Kerr modes with pair creation on two triangles that share a side

The a are boson annihilation operators, with no limit on the numbers n = a†a. Enclose the lowest eigenvalue E₀ of
  (a) H = 6a₁†a₁ + a₁†²a₁² + a₂†²a₂² + a₃†²a₃² + a₄†²a₄² − (4a₁a₂ + 4a₁a₃ + 4a₁² + 3a₂a₃ + 6a₂a₄ + 8a₂² + 6a₃a₄ + 8a₃² + 4a₄² + h.c.)
  (b) H = 6a₂†a₂ + 4a₃†a₃ + 2a₁†²a₁² + a₂†²a₂² + a₃†²a₃² + 2a₄†²a₄² − (6a₁a₂ + a₁a₃ + 6a₁² + 6a₂a₃ + 6a₂a₄ + 3a₂² + a₃a₄ + 6a₃² + 6a₄² + h.c.)
  (c) H = 6a₁†a₁ + 4a₂†a₂ + 4a₃†a₃ + 6a₄†a₄ + 3a₁†²a₁² + a₂†²a₂² + 3a₃†²a₃² + a₄†²a₄² − (2a₁a₂ + a₁a₃ + 4a₂a₃ + 2a₂a₄ + 8a₂² + 4a₃a₄ + 6a₃² + 6a₄² + h.c.)

Bounds are rounded outwards (lower ones down, upper ones up). Percentages come from the rounded numbers as printed.

(a) With |A|² = A†A, put each term that changes the n's into a square:
  (2/3)|3a₁ − 2a₂†|² = 8/3 + 6a₁†a₁ + (8/3)a₂†a₂ − (4a₁a₂ + h.c.)
  (2/3)|3a₁ − 2a₃†|² = 8/3 + 6a₁†a₁ + (8/3)a₃†a₃ − (4a₁a₃ + h.c.)
  3|a₂ − a₃†|² = 3 + 3a₂†a₂ + 3a₃†a₃ − (3a₂a₃ + h.c.)
  (3/10)|4a₂ − 5a₄†|² = 15/2 + (24/5)a₂†a₂ + (15/2)a₄†a₄ − (6a₂a₄ + h.c.)
  6|a₃ − a₄†|² = 6 + 6a₃†a₃ + 6a₄†a₄ − (6a₃a₄ + h.c.)
  (4/7)|−7 + a₁²|² = 28 + (4/7)a₁†²a₁² − (4a₁² + h.c.)
  (2/3)|−12 + a₂²|² = 96 + (2/3)a₂†²a₂² − (8a₂² + h.c.)
  (2/3)|−12 + a₃²|² = 96 + (2/3)a₃†²a₃² − (8a₃² + h.c.)
  (4/11)|−11 + a₄²|² = 44 + (4/11)a₄†²a₄² − (4a₄² + h.c.)
Since a†²a² = n(n − 1), what is left is −1715/6 and a function of each whole number n:
  (3/7)n₁(n₁ − 1) − 6n₁ ≥ −24, at n₁ = 7
  (1/3)n₂(n₂ − 1) − (157/15)n₂ ≥ −1312/15, at n₂ = 16
  (1/3)n₃(n₃ − 1) − (35/3)n₃ ≥ −108, at n₃ = 18
  (7/11)n₄(n₄ − 1) − (27/2)n₄ ≥ −157/2, at n₄ = 11
The squares are nonnegative, so adding all this gives E₀ ≥ −2919/5 = −583.8.

For an upper bound, take coherent states with α = (2.6, 3.6, 3.6, 3.2), which replace each a and a† by its α. Then ⟨H⟩ = 6·6.76 + 45.6976 + 167.9616 + 167.9616 + 104.8576 − 8·9.36 − 8·9.36 − 8·6.76 − 6·12.96 − 12·11.52 − 16·12.96 − 12·11.52 − 16·12.96 − 8·10.24 = −527.6816.

Hence −583.8 ≤ E₀ ≤ −527.6816, a gap of 11% of the trial energy's depth below the vacuum (at 0).

(b) Take
  (1/2)|4a₁ − 3a₂†|² = 9/2 + 8a₁†a₁ + (9/2)a₂†a₂ − (6a₁a₂ + h.c.)
  |a₁ − a₃†|² = 1 + a₁†a₁ + a₃†a₃ − (a₁a₃ + h.c.)
  6|a₂ − a₃†|² = 6 + 6a₂†a₂ + 6a₃†a₃ − (6a₂a₃ + h.c.)
  6|a₂ − a₄†|² = 6 + 6a₂†a₂ + 6a₄†a₄ − (6a₂a₄ + h.c.)
  |a₃ − a₄†|² = 1 + a₃†a₃ + a₄†a₄ − (a₃a₄ + h.c.)
  (6/5)|−5 + a₁²|² = 30 + (6/5)a₁†²a₁² − (6a₁² + h.c.)
  (3/8)|−8 + a₂²|² = 24 + (3/8)a₂†²a₂² − (3a₂² + h.c.)
  (3/4)|−8 + a₃²|² = 48 + (3/4)a₃†²a₃² − (6a₃² + h.c.)
  (6/5)|−5 + a₄²|² = 30 + (6/5)a₄†²a₄² − (6a₄² + h.c.)
What is left is −301/2 and
  (4/5)n₁(n₁ − 1) − 9n₁ ≥ −30, at n₁ = 6
  (5/8)n₂(n₂ − 1) − (21/2)n₂ ≥ −99/2, at n₂ = 9
  (1/4)n₃(n₃ − 1) − 4n₃ ≥ −18, at n₃ = 8
  (4/5)n₄(n₄ − 1) − 7n₄ ≥ −19, at n₄ = 5
So E₀ ≥ −267.

For an upper bound, take coherent states with α = (2.2, 2.8, 2.8, 2.2). Then ⟨H⟩ = 6·7.84 + 4·7.84 + 2·23.4256 + 61.4656 + 61.4656 + 2·23.4256 − 12·6.16 − 2·6.16 − 12·4.84 − 12·7.84 − 12·6.16 − 6·7.84 − 2·6.16 − 12·7.84 − 12·4.84 = −228.8064.

Hence −267 ≤ E₀ ≤ −228.8064, a gap of 17% of the trial energy's depth below the vacuum (at 0).

(c) Take
  (2/3)|3a₁ − a₂†|² = 2/3 + 6a₁†a₁ + (2/3)a₂†a₂ − (2a₁a₂ + h.c.)
  (1/2)|2a₁ − a₃†|² = 1/2 + 2a₁†a₁ + (1/2)a₃†a₃ − (a₁a₃ + h.c.)
  (1/5)|4a₂ − 5a₃†|² = 5 + (16/5)a₂†a₂ + 5a₃†a₃ − (4a₂a₃ + h.c.)
  (1/6)|3a₂ − 4a₄†|² = 8/3 + (3/2)a₂†a₂ + (8/3)a₄†a₄ − (2a₂a₄ + h.c.)
  (1/5)|5a₃ − 4a₄†|² = 16/5 + 5a₃†a₃ + (16/5)a₄†a₄ − (4a₃a₄ + h.c.)
  (8/9)|−9 + a₂²|² = 72 + (8/9)a₂†²a₂² − (8a₂² + h.c.)
  2|−3 + a₃²|² = 18 + 2a₃†²a₃² − (6a₃² + h.c.)
  |−6 + a₄²|² = 36 + a₄†²a₄² − (6a₄² + h.c.)
What is left is −4141/30 and
  3n₁(n₁ − 1) − 2n₁ ≥ −2, at n₁ = 1
  (1/9)n₂(n₂ − 1) − (41/30)n₂ ≥ −49/10, at n₂ = 7
  n₃(n₃ − 1) − (13/2)n₃ ≥ −14, at n₃ = 4
  (2/15)n₄ ≥ 0, at n₄ = 0
So E₀ ≥ −2384/15 ≥ −158.9334.

For an upper bound, take coherent states with α = (0.8, 2.8, 1.8, 2.4). Then ⟨H⟩ = 6·0.64 + 4·7.84 + 4·3.24 + 6·5.76 + 3·0.4096 + 61.4656 + 3·10.4976 + 33.1776 − 4·2.24 − 2·1.44 − 8·5.04 − 4·6.72 − 16·7.84 − 8·4.32 − 12·3.24 − 12·5.76 = −136.9552.

Hence −158.9334 ≤ E₀ ≤ −136.9552, a gap of 16% of the trial energy's depth below the vacuum (at 0).